A sum of squares for two coupled anharmonic coordinates

(a) A particle in two dimensions has H = −∇² + V with V = x⁴/4 + y⁴/2 + 9x² − xy/2 (ħ²/2m = 1). E₀ is its lowest energy. Enclose E₀ between a sum of squares and a Gaussian.
(b) As in (a), with V = x⁴/4 + y⁴ + 9x² − xy/2.
(c) As in (a), with V = x⁴/4 + 9y⁴ + 9x² − xy/2.

Bounds are rounded outwards (lower ones down, upper ones up). Gaps and percentages come from the rounded numbers as printed.

(a) For any real vector field W, H = ΣAᵢ†Aᵢ + U with Aᵢ = ∂ᵢ + Wᵢ and U = V + div W − |W|². So E₀ ≥ min U.

W = (x, y) has div W = 2 and |W|² = x² + y², so
  U = x⁴/4 + y⁴/2 + 8x² − xy/2 − y² + 2
    = (1/4)(x² − y² + 1)² + (1/4)(y² − 1)² + (1/2)(xy − 1/2)² + 15x²/2 + 11/8
and E₀ ≥ 11/8 = 1.375.

W = (23x/8, 3y/4) has div W = 29/8 and |W|² = 529x²/64 + 9y²/16, so
  U = x⁴/4 + y⁴/2 + 47x²/64 − xy/2 − 9y²/16 + 29/8
    = (1/4)(x² − 5y²/8 + 11/32)² + (103/256)(y² − 265/412)² + (5/16)(xy − 1/5)² + (9/16)(x − y/3)² + 3519/1030
and E₀ ≥ 3519/1030 > 3.416.

W = (3x − y/16, 3y/4 − x/16) has div W = 15/4 and |W|² = 2305x²/256 − 15xy/32 + 145y²/256, so
  U = x⁴/4 + y⁴/2 − x²/256 − xy/32 − 145y²/256 + 15/4
    = (1/4)(x² − y²/2 − 1/128)² + (7/16)(y² − 291/448)² + (1/4)(xy − 1/16)² + 102199/28672
and E₀ ≥ 102199/28672 > 3.564.

Upper bound. Let ψ² be Gaussian with covariance C = [[α, κ], [κ, β]] and mean 0, so that its kinetic energy is tr C⁻¹/4. Here ⟨V⟩ = 3α²/4 + 3β²/2 + 9α − κ/2. With α = 1/6, β = 1/2 and κ = 0, E₀ ≤ (3/2 + 1/2) + (1/48 + 3/8 + 3/2) = 187/48 < 3.896.

So 3.564 ≤ E₀ ≤ 3.896, a gap of 8.6% of the zero-point energy (3.86). Numerically (uncertified) E₀ ≈ 3.8598. On the same scale the lower bounds 1.375, 3.416 and 3.564 miss it by 64%, 11% and 7.7%, and the upper by 0.94%.

(b) W = (x, y) has div W = 2 and |W|² = x² + y², so
  U = x⁴/4 + y⁴ + 8x² − xy/2 − y² + 2
    = (1/4)(x² − 2y² + 1)² + (xy − 1/4)² + 15x²/2 + 27/16
and E₀ ≥ 27/16 > 1.687.

W = (23x/8, y) has div W = 31/8 and |W|² = 529x²/64 + y², so
  U = x⁴/4 + y⁴ + 47x²/64 − xy/2 − y² + 31/8
    = (1/4)(x² − y²/2 + 7/32)² + (15/16)(y² − 43/80)² + (1/4)(xy − 1/4)² + (5/8)(x − 3y/10)² + y²/160 + 2289/640
and E₀ ≥ 2289/640 > 3.576.

W = (3x − y/20, y − x/20) has div W = 4 and |W|² = 3601x²/400 − 2xy/5 + 401y²/400, so
  U = x⁴/4 + y⁴ − x²/400 − xy/10 − 401y²/400 + 4
    = (1/4)(x² − y²/5 − 41/200)² + (99/100)(y² − 31/60)² + (1/10)(xy − 1/2)² + x²/10 + 118407/32000
and E₀ ≥ 118407/32000 > 3.700.

Upper bound. Here ⟨V⟩ = 3α²/4 + 3β² + 9α − κ/2. With α = 1/6, β = 1/3 and κ = 0, E₀ ≤ (3/2 + 3/4) + (1/48 + 1/3 + 3/2) = 197/48 < 4.105.

So 3.700 ≤ E₀ ≤ 4.105, a gap of 9.9% of the zero-point energy (4.08). Numerically (uncertified) E₀ ≈ 4.0792. On the same scale the lower bounds 1.687, 3.576 and 3.700 miss it by 59%, 12% and 9.3%, and the upper by 0.63%.

(c) W = (5x/2, 5y/2) has div W = 5 and |W|² = 25x²/4 + 25y²/4, so
  U = x⁴/4 + 9y⁴ + 11x²/4 − xy/2 − 25y²/4 + 5
    = (1/4)(x² − 4y² + 3/2)² + 5(y² − 13/40)² + 2(xy − 1/8)² + 2x² + 1241/320
and E₀ ≥ 1241/320 > 3.878.

W = (3x, 2y) has div W = 5 and |W|² = 9x² + 4y², so
  U = x⁴/4 + 9y⁴ − xy/2 − 4y² + 5
    = (1/4)(x² − 2y²)² + 8(y² − 1/4)² + (xy − 1/4)² + 71/16
and E₀ ≥ 71/16 > 4.437.

W = (3x − y/15, 2y − x/15) has div W = 5 and |W|² = 2026x²/225 − 2xy/3 + 901y²/225, so
  U = x⁴/4 + 9y⁴ − x²/225 + xy/6 − 901y²/225 + 5
    = (1/4)(x² − 2y²/5 − 2/225)² + (224/25)(y² − 169/720)² + (1/5)(xy + 5/12)² + y²/5 + 80489/18000
and E₀ ≥ 80489/18000 > 4.471.

Upper bound. Here ⟨V⟩ = 3α²/4 + 27β² + 9α − κ/2. With α = 1/6, β = 1/6 and κ = 0, E₀ ≤ (3/2 + 3/2) + (1/48 + 3/4 + 3/2) = 253/48 < 5.271.

So 4.471 ≤ E₀ ≤ 5.271, a gap of 15% of the zero-point energy. Numerically (uncertified) E₀ ≈ 5.2255. On the same scale the lower bounds 3.878, 4.437 and 4.471 miss it by 26%, 15% and 14%, and the upper by 0.87%.